Quantum bond vibrations in a C₁₈H₁₆ skeleton with one four-membered ring and one eight-membered ring

In a Su–Schrieffer–Heeger model without Coulomb terms, 18 π electrons in all, each of spin ½, move on 18 carbon atoms, bonded along 1–2–3–4–5–6–7–8–9–10–11–12–13–14–15–16–17–18, 5–14, 6–13. The one-electron matrix h has −t on each of the 19 bonds, and each t is the coordinate of its own untruncated oscillator, with the potential (t − 1)²/κ and the quantum ω. In units of an unstrained bond's hopping, κ = 0.8 and ω = 0.05. Enclose the ground energy E, counted from the free oscillators' zero-point energy.

Bounds are rounded outwards (lower ones down, upper ones up), and both terms of a bond's energy are rounded so as to lower it. The tables' gaps come from the printed numbers.

At t = 1, det(x + h) = (x − 1)(x + 1)(x⁸ + 2x⁷ − 7x⁶ − 11x⁵ + 17x⁴ + 16x³ − 15x² − 3x + 1)(x⁸ − 2x⁷ − 7x⁶ + 11x⁵ + 17x⁴ − 16x³ − 15x² + 3x + 1). The occupied Hückel levels are −2.504, −1.831, −1.706, −1.563, −1.447, −1.000, −0.884, −0.332, −0.193, which give −22.920. A Lewis structure that doubles 1–2, 3–4, 5–14, 6–13, 7–8, 9–10, 11–12, 15–16, 17–18, at t = 1.8, gives E ≤ −9·2.8 = −25.2.

At any geometry the electrons' energy is at least −tr|X|, with X = h − μ, and tr|X| ≤ tr(A + XA⁻¹X)/2 for every matrix A > 0. That is quadratic in the t's, so H lies above a set of softened harmonic oscillators. For μ = 0 and a diagonal A, each atom adds −A/2. A bond gains −ct², with c the mean of 1/A on its two atoms, and its ground energy is −c/(1 − κc) + (ω/2)(√(1 − κc) − 1).
A = 2.3, as in McClelland's bound, gives E ≥ −18·1.15 − 19(0.6667 + 0.0049) = −33.4604. Better, take A = 1.7 on the two atoms with one bond, 2.2 on the twelve atoms with two bonds and 2.6 on the four atoms with three bonds:
two bonds of type 1–2: c = 195/374, 1 − κc = 109/187, energy −0.8945 − 0.006
nine bonds of type 2–2: c = 5/11, 1 − κc = 7/11, energy −0.7143 − 0.0051
four bonds of type 2–3: c = 60/143, 1 − κc = 95/143, energy −0.6316 − 0.0047
four bonds of type 3–3: c = 5/13, 1 − κc = 9/13, energy −0.5556 − 0.0042
So E ≥ −(2·1.7 + 12·2.2 + 4·2.6)/2 − 2·0.9005 − 9·0.7194 − 4·0.6363 − 4·0.5598 = −33.16.

From above, relaxing the bonds to t = 1 + κp, with p the bond order, moves the levels to −3.52, −2.74, −2.59, −2.35, −2.22, −1.52, −1.45, −0.58, −0.53, at an elastic cost of 6.119. From the unrounded levels, that determinant gives E ≤ −28.900, and mixing in states with one phonon and one electron–hole pair gives E ≤ −28.936 (40 ms). The unrounded levels' HOMO–LUMO gap goes from 0.385 to 1.068. The tables give upper minus lower bound relative to the upper bound's gain over Hückel, here 6.016. The choice A = |X|, with μ at the Fermi level, makes the inequality exact at one geometry. At the relaxed one its diagonal is 1.59, 2.10, 1.90, 1.98, 2.08, 2.10, 1.91, 1.93, 1.92, 1.92, 1.93, 1.91, 2.10, 2.08, 1.98, 1.90, 2.10, 1.59. The first two rows are worked above, and each later bound is a separate certificate with a full matrix A.
A | E ≥ | gap
a number | −33.4604 | 75%
by number of bonds | −33.16 | 70%
|X| with every t ≈ 1.48 | no bound: the oscillators are unstable | undefined
|X| at the relaxed geometry | −29.091 | 2.6%
optimized (10 ms) | −29.088 | 2.5%

At the relaxed geometry the comparison potential touches the true one and is convex, so for classical nuclei that geometry is the global minimum (to 10⁻⁶ in energy). The optimized A leaves frequencies of 0.32 to 0.83 times ω. Against the determinant it loses 0.188, 1.8% of that in the potential's minimum and 98.2% in zero-point energy, while the phonon admixture gains 0.036. Uncertified:
bonds | Hückel p | relaxed t | mean t in the lower bound
1–2, 17–18 | 0.86 | 1.73 | 1.73
2–3, 16–17 | 0.50 | 1.31 | 1.32
3–4, 15–16 | 0.75 | 1.66 | 1.65
4–5, 14–15 | 0.53 | 1.35 | 1.36
5–6, 13–14 | 0.55 | 1.41 | 1.41
5–14 | 0.41 | 1.43 | 1.41
6–7, 12–13 | 0.68 | 1.61 | 1.58
6–13 | 0.24 | 1.11 | 1.13
7–8, 9–10, 11–12 | 0.57 | 1.39 | 1.41
8–9, 10–11 | 0.69 | 1.61 | 1.59

one change | range of relaxed t | E ≥, relaxed A | E ≥, optimized A | E ≤ | gap
ω = 0.03 | as above | −29.015 | −29.014 | −28.922 | 1.5%
ω = 0.3 | as above | −30.041 | −29.937 | −29.089 | 14%
ω = 0.5 | as above | −30.801 | −30.549 | −29.188 | 22%
ω = 1 | as above | −32.701 | −31.922 | −29.382 | 39%
κ = 0.1 | 1.02 to 1.09 | −23.687 | −23.687 | −23.660 | 3.6%
κ = 0.2 | 1.04 to 1.17 | −24.453 | −24.453 | −24.404 | 3.3%
κ = 0.3 | 1.06 to 1.26 | −25.221 | −25.220 | −25.150 | 3.1%
κ = 1.2 | 1.16 to 2.12 | unstable | −32.247 | −32.051 | 2.1%
κ = 1.5 | 1.21 to 2.42 | unstable | −34.679 | −34.453 | 2.0%